An infinite chain with unequal bonds of GaBi, with a cell of 11.3 bohr and model ions

The chain runs along x with period a = 11.3 bohr, and each cell holds Ga at (0, 0, 0) and Bi at (0.4, 0, 0), given as (x/a, y, z) with y and z in bohr. The atoms are clamped model ions, with Z = 3, r_c = 1 for Ga, and Z = 5, r_c = 1.1 for Bi. They repel as point charges, and attract an electron by −Z[erf(2r/r_c + 2) + erf(2r/r_c − 2)]/2r. Electrons, N = 8 per cell, move in all of three-dimensional space with kinetic energy p²/2 and repulsion 1/r (atomic units). Bound the ground-state energy per cell, e, in the limit of long periodic supercells. Then do the same for a second geometry (zigzag chain), with N = 8. That chain runs along x with period a = 8.5 bohr, and each cell holds Ga at (0, 1.3, 0) and Bi at (1/2, −1.3, 0), given as (x/a, y, z) with y and z in bohr.

Bounds are rounded outwards (lower ones down, upper ones up). Gaps, percentages and bounds on energy differences come from the printed numbers.

From below. Replace the repulsion by erf(r/s)/r with s = 2.1, which is smaller and has a positive Fourier transform. Its energy then lies above its tangent at any reference charge (Onsager). Neutralize each ion by Gaussian clouds ∝ exp(−r²/w²), with the charges Ga 1.7 (w = 1.9) + 1.3 (w = 3); Bi 5 (w = 2.1). The electrons become independent, and a cloud of charge q adds q erf(r/√(w² + s²))/r to its ion's potential, which makes it short-ranged:

r | 0.6 | 1 | 3 | 4 | 6
Ga | 0.42 | −0.46 | −0.18 | −0.059 | −0.0052
Bi | 1.0 | −0.16 | −0.26 | −0.071 | −0.0036

The constants per cell are −N/(s√π) = −2.149 for the electrons' self-energy, −5.162 for the clouds', and 0.348 from the leftover repulsions Σqq′ erfc(d/√(w² + w′² + s²))/d between sites at distance d. They come from these pairs, at unrounded d:

pair | d | number per cell | energy
Ga–Bi | 4.520 | 1 | 0.318
Ga–Bi | 6.780 | 1 | 0.030
others | – | – | 0.0002

Neumann walls can only lower the levels, so cut space at a centred tube of cross-section 12 × 12. Outside it the potential exceeds −0.0088, so nothing there lies below the Fermi level, −0.136. Each screened ion's potential is negative from the walls on, so adding its mirror images lowers the potential inside and makes it periodic. Those bands are certified with 3291 cosine and plane waves, where a Schur complement for the others costs 0.0014, and on 13 k-points, where concavity in k costs 0.0018. With both allowances they sum to at least −2.019, and the occupied ones, with all but the farthest waves' part of that complement, are:

band | parity | near k = 0 | sampled range | electrons | energy
1 | even in y, even in z | −0.454 | −0.454 to −0.451 | 2 | −0.905
2 | even in y, even in z | −0.257 | −0.287 to −0.257 | 2 | −0.546
3 | even in y, even in z | −0.160 | −0.160 to −0.077 | 0.92 | −0.138
4 | odd in y, even in z | −0.141 | −0.141 to −0.135 | 1.54 | −0.214
5 | even in y, odd in z | −0.141 | −0.141 to −0.135 | 1.54 | −0.214
The energies total −2.017. Concavity, the farthest waves and rounding take off another 0.002.

From above. Take Bloch orbitals that vanish on the walls (2794 waves, periodic parts frozen around each of 5 k-points). Confining the electric field to the tube can only raise its energy (Thomson), which bounds the electrostatics by an Ewald sum over mirror images, whose cores only repel. The freezing damps exchange at separation r by no more than a factor 1 − (r/31)², and what lies beyond is negative and dropped.

trial state | kinetic | ions and Hartree ≤ | exchange ≤ | e ≤ | time
unpolarized | 2.292 | −7.852 | −1.686 | −7.24 | 4 s

The lower bound depends on the clouds as follows, each with its own s. The sums list the three constants in the order above, and gaps are relative to the trial state's exchange energy.

clouds | s | constants + bands | e ≥ | gap to −7.24, over 1.686 | time
points (w = 0) | 3 | −1.505 − 6.394 + 0.113 − 1.936 | −9.73 | 148% | 8 s
Ga 3 (w = 2.3); Bi 5 (w = 2.1) | 2.1 | −2.149 − 5.189 + 0.318 − 1.961 | −8.99 | 104% | 7 s
Ga 1.7 (w = 1.9) + 1.3 (w = 3); Bi 5 (w = 2.1) | 2.1 | −2.149 − 5.162 + 0.348 − 2.019 | −8.99 | 104% | 7 s

At fixed clouds, s trades two losses, measured here in the best trial state: the dropped repulsion erfc(r/s)/r, mirror images included, and the energy of the density's fluctuations about its mean.

s | dropped repulsion | fluctuations | constants + bands | e ≥
0.95 | 0.155 | 3.20 | −4.751 − 5.993 + 0.204 − 0.462 | −11.01
1.5 | 0.385 | 1.61 | −3.009 − 5.628 + 0.258 − 0.990 | −9.37
2.1 | 0.736 | 0.911 | −2.149 − 5.162 + 0.348 − 2.019 | −8.99
2.6 | 1.08 | 0.622 | −1.736 − 4.768 + 0.451 − 3.070 | −9.13
3.2 | 1.54 | 0.424 | −1.410 − 4.322 + 0.604 − 4.407 | −9.54

The walls can also be moved in. The spreads are the electrons' uncertified rms y and z.

tube | potential outside ≥ | e ≥ (Neumann) | spread | e ≤ (Dirichlet) | spread
7 × 7 | −0.25 | −9.56 | some at the floor | −6.65 | 1.28, 1.28
10 × 10 | −0.036 | −9.02 | 1.63, 1.63 | −7.18 | 1.53, 1.53
12 × 12 | −0.0088 | −8.99 | 1.58, 1.58 | −7.24 | 1.59, 1.59

So −8.99 ≤ e ≤ −7.24, a gap of 0.219 per electron. Per cell it is 104% of the trial exchange energy and 24% of the upper bound's size. Narrowing the tube to 7 × 7 costs 0.57 below and 0.59 above, and there the proved floor outside, which is not sharp, limits the Fermi level. At s = 2.1 the two losses make up 42.1% and 52.1% of the gap, and the band sum's allowances 0.2%, which leaves 5.6% for the rest.

The second chain. With s = 2.1 and the clouds Ga 1.7 (w = 2.1) + 1.3 (w = 2.7); Bi 5 (w = 2.1), the pair terms include 0.387 from 2 Ga–Bi at 4.982, 0.003 from 1 Ga–Ga at 8.500 and 0.003 from 1 Bi–Bi at 8.500. In a tube of 14 × 12, the floor outside is −0.0077 and the bands fill to −0.123:

band | parity | near k = 0 | sampled range | electrons | energy
1 | even in z | −0.459 | −0.459 to −0.425 | 2 | −0.888
2 | even in z | −0.245 | −0.349 to −0.245 | 2 | −0.600
3 | even in z | −0.200 | −0.200 to −0.159 | 2 | −0.362
4 | odd in z | −0.151 | −0.151 to −0.123 | 2 | −0.277
The energies total −2.127. Concavity, the farthest waves and rounding take off another 0.002.

trial state | kinetic | ions and Hartree ≤ | exchange ≤ | e ≤ | time
unpolarized | 2.313 | −7.876 | −1.774 | −7.33 | 4 s

clouds | s | constants + bands | e ≥ | gap to −7.33, over 1.774 | time
points (w = 0) | 2.9 | −1.556 − 6.615 + 0.091 − 1.752 | −9.84 | 141% | 8 s
Ga 3 (w = 2.3); Bi 5 (w = 2.1) | 2.1 | −2.149 − 5.189 + 0.370 − 2.085 | −9.06 | 98% | 7 s
Ga 1.7 (w = 2.1) + 1.3 (w = 2.7); Bi 5 (w = 2.1) | 2.1 | −2.149 − 5.166 + 0.393 − 2.129 | −9.06 | 98% | 8 s

s | dropped repulsion | fluctuations | constants + bands | e ≥
0.95 | 0.163 | 3.12 | −4.751 − 5.991 + 0.206 − 0.475 | −11.02
1.5 | 0.407 | 1.53 | −3.009 − 5.629 + 0.274 − 1.027 | −9.40
2.1 | 0.786 | 0.848 | −2.149 − 5.166 + 0.393 − 2.129 | −9.06
2.6 | 1.17 | 0.565 | −1.736 − 4.773 + 0.529 − 3.250 | −9.23
3.2 | 1.68 | 0.374 | −1.410 − 4.328 + 0.737 − 4.684 | −9.69

tube | potential outside ≥ | e ≥ (Neumann) | spread | e ≤ (Dirichlet) | spread
9 × 7 | −0.24 | −9.52 | some at the floor | −6.81 | 1.80, 1.29
12 × 10 | −0.034 | −9.09 | 1.89, 1.64 | −7.29 | 1.90, 1.56
14 × 12 | −0.0077 | −9.06 | 1.86, 1.62 | −7.33 | 1.94, 1.63

So −9.06 ≤ e ≤ −7.33, a gap of 0.216 per electron. Per formula unit, the second energy minus the first lies between −1.82 and 1.66, though the upper bounds alone differ by −0.09.